The total spin of the ground state of a Heisenberg magnet on a graph of six sites and six bonds

Site i has spin sᵢ and spin vector Sᵢ (ħ = 1). How large can the total spin of a ground state be, and how much does a larger spin cost?
  (a) H = S₁·S₂ + S₂·S₃ + S₃·S₄ + S₃·S₅ + S₃·S₆ + S₅·S₆, with all spins 1/2
  (b) H = 2S₁·S₂ + 3S₂·S₃ + 3S₃·S₄ + 2S₃·S₅ + 2S₃·S₆ + 3S₅·S₆, with all spins 1/2
  (c) H = S₁·S₂ + 2S₂·S₃ + 3S₃·S₄ + 2S₃·S₅ + S₃·S₆ + S₅·S₆, with spin 3/2 on sites 1 and 2; 1/2 on sites 3, 4, 5 and 6

Bounds are rounded outwards (lower ones down, upper ones up). Percentages come from the rounded numbers as printed.

(a) First take 3a − b, where a = (1,2)(3,4)(5,6), b = (1,4)(2,3)(5,6) are products of singlets (↑↓ − ↓↑)/√2. Between two of them, Sᵢ·Sⱼ is −3/4 or 3/4 times the overlap if their bonds link i to j in an odd or even number of steps, and otherwise 0. So
  ⟨a|H|a⟩ = (3/4)(−1 − 1 − 1) = −9/4
  ⟨a|b⟩ = −1/2, ⟨a|H|b⟩ = (−3/8)(−1 − 1 − 1 − 1) = 3/2
  ⟨b|H|b⟩ = (3/4)(−1 − 1) = −3/2
and ⟨H⟩ = [9·(−9/4) − 6·(3/2) − 3/2]/[9 − 6·(−1/2) + 1] = −123/52 ≤ −2.3653.

If the spins of two groups of sites add up to p ≥ q, the scalar product of their spin vectors is at least −q(p + 1). Over all pairs of a group with total spin S, Σ Sᵢ·Sⱼ = [S(S+1) − Σ sᵢ(sᵢ+1)]/2. Two groups of sites whose spins add up to p and q have, at total spin S, a scalar product of at least [S(S+1) − p(p+1) − q(q+1)]/2. When a block's field μ equals one of its allowed values of S, S(S+1)/2 − μS is least there. A multiplet of spin 1 or more has a member with Σᵢ Sᵢᶻ ≥ 1. On it, write H as the sum of the left sides in
  (1/2)[S₁·S₂ − (S₁ + S₂)ᶻ] ≥ (1/2)[(2 − 2·(3/4))/2 − 1] = −3/8
  (1/2)[S₃·S₄ − (S₃ + S₄)ᶻ] ≥ −3/8
  (1/2)[S₅·S₆ − (S₅ + S₆)ᶻ] ≥ −3/8
  (1/2)S₂·(S₁ + S₃) ≥ −(1/2)·(1/2)·2 = −1/2
  (1/2)S₃·(S₂ + S₄ + S₅ + S₆) ≥ −(1/2)·(1/2)·3 = −3/4
  (1/2)[S₃·S₅ + S₃·S₆ + S₅·S₆] ≥ (1/2)(3/4 − 3·(3/4))/2 = −3/8
  (1/2)Σᵢ Sᵢᶻ ≥ 1/2
The shared terms add up: 1/2 + 1/2 = 1 for S₁·S₂, S₃·S₄, S₅·S₆, S₂·S₃, S₃·S₅, S₃·S₆; −1/2 + 1/2 = 0 for S₁ᶻ, S₂ᶻ, S₃ᶻ, S₄ᶻ, S₅ᶻ, S₆ᶻ. So its energy is at least −9/4 = −2.25.

Every ground state therefore has spin 0, and reaching spin 1 costs at least −9/4 + 123/52 = 3/26 ≥ 0.1153. Numerically (uncertified) the two energies are −2.366 and −1.847, so that is 22% of the true cost.

(b) First take 2a − b, where a = (1,2)(3,4)(5,6), b = (1,4)(2,3)(5,6). So
  ⟨a|H|a⟩ = (3/4)(−2 − 3 − 3) = −6
  ⟨a|b⟩ = −1/2, ⟨a|H|b⟩ = (−3/8)(−2 − 3 − 3 − 3) = 33/8
  ⟨b|H|b⟩ = (3/4)(−3 − 3) = −9/2
and ⟨H⟩ = [4·(−6) − 4·(33/8) − 9/2]/[4 − 4·(−1/2) + 1] = −45/7 ≤ −6.4285.

A multiplet of spin 1 or more has a member with Σᵢ Sᵢᶻ ≥ 1. On it, write H as the sum of the left sides in
  S₁·S₂ − (S₁ + S₂)ᶻ ≥ (2 − 2·(3/4))/2 − 1 = −3/4
  S₃·S₄ − (S₃ + S₄)ᶻ ≥ −3/4
  S₅·S₆ − (S₅ + S₆)ᶻ ≥ −3/4
  S₂·(S₁ + S₃) ≥ −(1/2)·2 = −1
  2S₃·(S₂ + S₄) ≥ −2·(1/2)·2 = −2
  2[S₃·S₅ + S₃·S₆ + S₅·S₆] ≥ 2(3/4 − 3·(3/4))/2 = −3/2
  Σᵢ Sᵢᶻ ≥ 1
Here 1 + 1 = 2 for S₁·S₂; −1 + 1 = 0 for S₁ᶻ, S₂ᶻ, S₃ᶻ, S₄ᶻ, S₅ᶻ, S₆ᶻ; 1 + 2 = 3 for S₃·S₄, S₅·S₆, S₂·S₃. So its energy is at least −23/4 = −5.75.

Every ground state therefore has spin 0, and reaching spin 1 costs at least −23/4 + 45/7 = 19/28 ≥ 0.6785. Numerically the two energies are −6.429 and −5.042, so that is 49% of the true cost.

(c) First take the state with
  S₂ + S₄ (spin 2) and S₁ + S₃ (spin 2) coupled to spin 0, with scalar product −6
  the singlet S₅·S₆ = −3/4
In a group of sites at its largest spin p, Sᵢ acts as sᵢ/p times the group's spin, and an inner bond gives sᵢsⱼ. A bond between separate factors of the state gives ⟨Sᵢᶻ⟩⟨Sⱼᶻ⟩. This gives ⟨H⟩ = −27/8 + 2·(−9/8) + 3·(−3/8) − 3/4 = −15/2 = −7.5.

A multiplet of spin 2 or more has a member with Σᵢ Sᵢᶻ ≥ 2. On it, write H as the sum of the left sides in
  S₁·S₂ − (S₁ + S₂)ᶻ ≥ (2 − 2·(15/4))/2 − 1 = −15/4
  S₃·S₄ − (S₃ + S₄)ᶻ ≥ −3/4
  S₅·S₆ − (S₅ + S₆)ᶻ ≥ −3/4
  S₃·(S₂ + S₄ + S₅) ≥ −(1/2)·(7/2) = −7/4
  S₃·(S₂ + S₄ + S₅ + S₆) ≥ −(1/2)·4 = −2
  Σᵢ Sᵢᶻ ≥ 2
Here −1 + 1 = 0 for S₁ᶻ, S₂ᶻ, S₃ᶻ, S₄ᶻ, S₅ᶻ, S₆ᶻ; 1 + 1 + 1 = 3 for S₃·S₄; 1 + 1 = 2 for S₂·S₃, S₃·S₅. So its energy is at least −7.

Every ground state therefore has spin at most 1, and reaching spin 2 costs at least −7 + 15/2 = 1/2 = 0.5. Numerically the two energies are −7.765 and −6.366, so that is 36% of the true cost.